First hole band in a continuum model of twisted bilayer WS₂ at 3°, with a 20 meV bias

Take a moiré period of 6.1 nm and a mass of 0.4 mₑ, rounded so that a wave p = (h, j), in reciprocal vectors 60° apart, costs 135|p|² = 135(h² + hj + j²) meV. Summing over g = (1, 0), (−1, 1), (0, −1), and with illustrative couplings, one valley's holes see −22 Σ cos(g·r + 75°) + 10 in layer 1 and −22 Σ cos(g·r − 75°) − 10 in layer 2. Tunnelling out of layer 2 multiplies by −24 Σ exp(iq·r), over q = (−1/3, −1/3), (2/3, −1/3), (−1/3, 2/3). Bloch vector k has p = k + G + K in layer 1 and k + G − K in layer 2, with K = (1/3, 1/3). G is any reciprocal vector. With bands E₁(k) ≤ E₂(k) ≤ …, bound the first one's width W and the gap Δ = min E₂ − max E₁, and test whether the band is topological.

Bounds not marked as approximate are rounded outwards (lower ones down, upper ones up), scaled squared distances up and margins down. Percentages and bounds on W and Δ come from the printed numbers.

The potential is at least −56.7 and the tunnelling at most 72 in norm, so H ≥ 135|p|² − 128.7. Using that on the waves beyond a cutoff, in the Schur complement, gives a lower matrix to set against Ritz's. At Γ and ±K, combine each wave with its turns by 120°, which takes (1, 0) to (−1, 1), and by 240°, weighted by 1, ωᵐ and ω²ᵐ, with ω = exp(2πi/3). H conserves this rotation index m, and the waves with |p|² ≤ 1/3 give these small matrices:

k | m | layer: diagonal entry | size of coupling | lowest level ≤ | with more waves
Γ | 0 | 1: 45 + 10 − 22 cos 75° ≈ 49.31; 2: 45 − 10 − 22 cos 75° ≈ 29.31 | 48 | −9.7 | [−15.0, −14.9]
Γ | 1 | 1: 45 + 10 − 22 cos 195° ≈ 76.25; 2: 45 − 10 − 22 cos 195° ≈ 56.25 | 24 | 40.3 | [26.4, 26.5]
Γ | 2 | 1: 45 + 10 − 22 cos 315° ≈ 39.44; 2: 45 − 10 − 22 cos 315° ≈ 19.44 | 24 | 3.5 | [1.8, 1.9]
K | 0 | 1: 45 + 10 − 22 cos 75° ≈ 49.31; 2: −10 | 24√3 | −31.4 | [−37.4, −37.3]
K | 1 | 1: 45 + 10 − 22 cos 315° ≈ 39.44 | – | 39.5 | [26.7, 26.8]
K | 2 | 1: 45 + 10 − 22 cos 195° ≈ 76.25 | – | 76.3 | [49.8, 49.9]
−K | 0 | 1: 10; 2: 45 − 10 − 22 cos 75° ≈ 29.31 | 24√3 | −23.0 | [−29.6, −29.5]
−K | 1 | 2: 45 − 10 − 22 cos 315° ≈ 19.44 | – | 19.5 | [9.5, 9.6]
−K | 2 | 2: 45 − 10 − 22 cos 195° ≈ 56.25 | – | 56.3 | [37.4, 37.5]

In the whole zone |k| ≤ 1/√3, and one lower matrix serves for all levels below 28 if the omitted waves lie higher:

waves | omitted waves at least | upper − lower for E₁ and E₂ at the corners
24 | 135(√(13/3) − 1/√3)² − 128.7 ≈ 177 | up to about 0.84
42 | 135(√(19/3) − 1/√3)² − 128.7 ≈ 379 | up to about 0.0095

The rotations and a mirror with complex conjugation leave 1/6 of the zone, a triangle with corners Γ = (0, 0), K′ = (2/3, −1/3) and K = (1/3, 1/3) (K′ is equivalent to −K). Cut it into cells, and let μ ≤ E₁ be the lower matrix's least eigenvalue. For any point c, μ − 135|k − c|² is concave in k, so its least value at the corners bounds the whole cell. With rounded entries, four triangles give E₁ ≥ −41.1:

corners | μ there | c | 135 × squared distance to c | least difference
Γ, (1/3, −1/6), (1/6, 1/6) | −15.0, −25.6, −29.7 | (0.22, 0.06) | 8.9, 5.3, 1.2 | −30.9
(1/6, 1/6), (1/3, −1/6), K | −29.7, −25.6, −37.4 | (0.33, 0.17) | 3.7, 15.2, 3.7 | −41.1
(1/3, −1/6), (1/2, 0), K | −25.6, −32.1, −37.4 | (0.33, 0.17) | 15.2, 4.0, 3.7 | −41.1
(1/3, −1/6), K′, (1/2, 0) | −25.6, −29.6, −32.1 | (0.56, −0.13) | 8.3, 4.2, 1.8 | −33.9

From above, freeze each cell's lowest state at its centre. Its energy is convex in k, so the corners prove E₁ ≤ −10.1:

corners | frozen state's energy there
Γ, (1/6, −1/12), (1/6, 1/6) | −10.1, −16.5, −25.1
(1/6, −1/12), (1/3, −1/6), (1/6, 1/6) | −17.5, −22.0, −23.4
(1/6, 1/6), (1/3, −1/6), K | −28.9, −13.9, −33.5
(1/3, −1/6), K′, K | −20.8, −18.3, −21.8

E₂ is bounded from below like E₁, after adding to the lower matrix a large multiple of the projector on the centre's lowest state, which has rank one. Conversely, E₁ ≤ −37.310 at K, E₁ ≥ −14.967 at Γ and E₂ ≤ 1.856 at Γ, so Δ ≤ 16.823 and W ≥ 22.343. The slack is the distance to that, as a share of it. Now bisect the worst cell repeatedly, each half keeping its parent's bound if that is better. Here the corner values and distances aren't rounded.

triangles, at most | min E₁ ≥ | max E₁ ≤ | min E₂ ≥ | W ≤ | slack | time
4 | −41.0 | −10.1 | −2.5 | 30.9 | 38% | 0.1 s
16 | −37.328 | −14.952 | 1.816 | 22.376 | 0.15% | 0.4 s

So 22.343 ≤ W ≤ 22.376 and 16.768 ≤ Δ ≤ 16.823 meV. The band is isolated, with Δ/W ≥ 0.74, and has m = 0, 0 and 0 at Γ, K and −K. Up to sign, their sum is the Chern number modulo 3, so that is a multiple of 3, perhaps zero.

As the bias (half of which is added to layer 1, and half taken from the last layer) varies from its 20 meV, these are the lowest state's m and the least margin by which it lies below the next:

bias | Γ | K | −K
0 | 0, by 18 | 0, by 50 | 0, by 50
5 | 0, by 18 | 0, by 54 | 0, by 47
15 | 0, by 17 | 0, by 60 | 0, by 41
40 | 0, by 13 | 0, by 77 | 0, by 29
80 | 0, by 7.5 | 0, by 103 | 0, by 15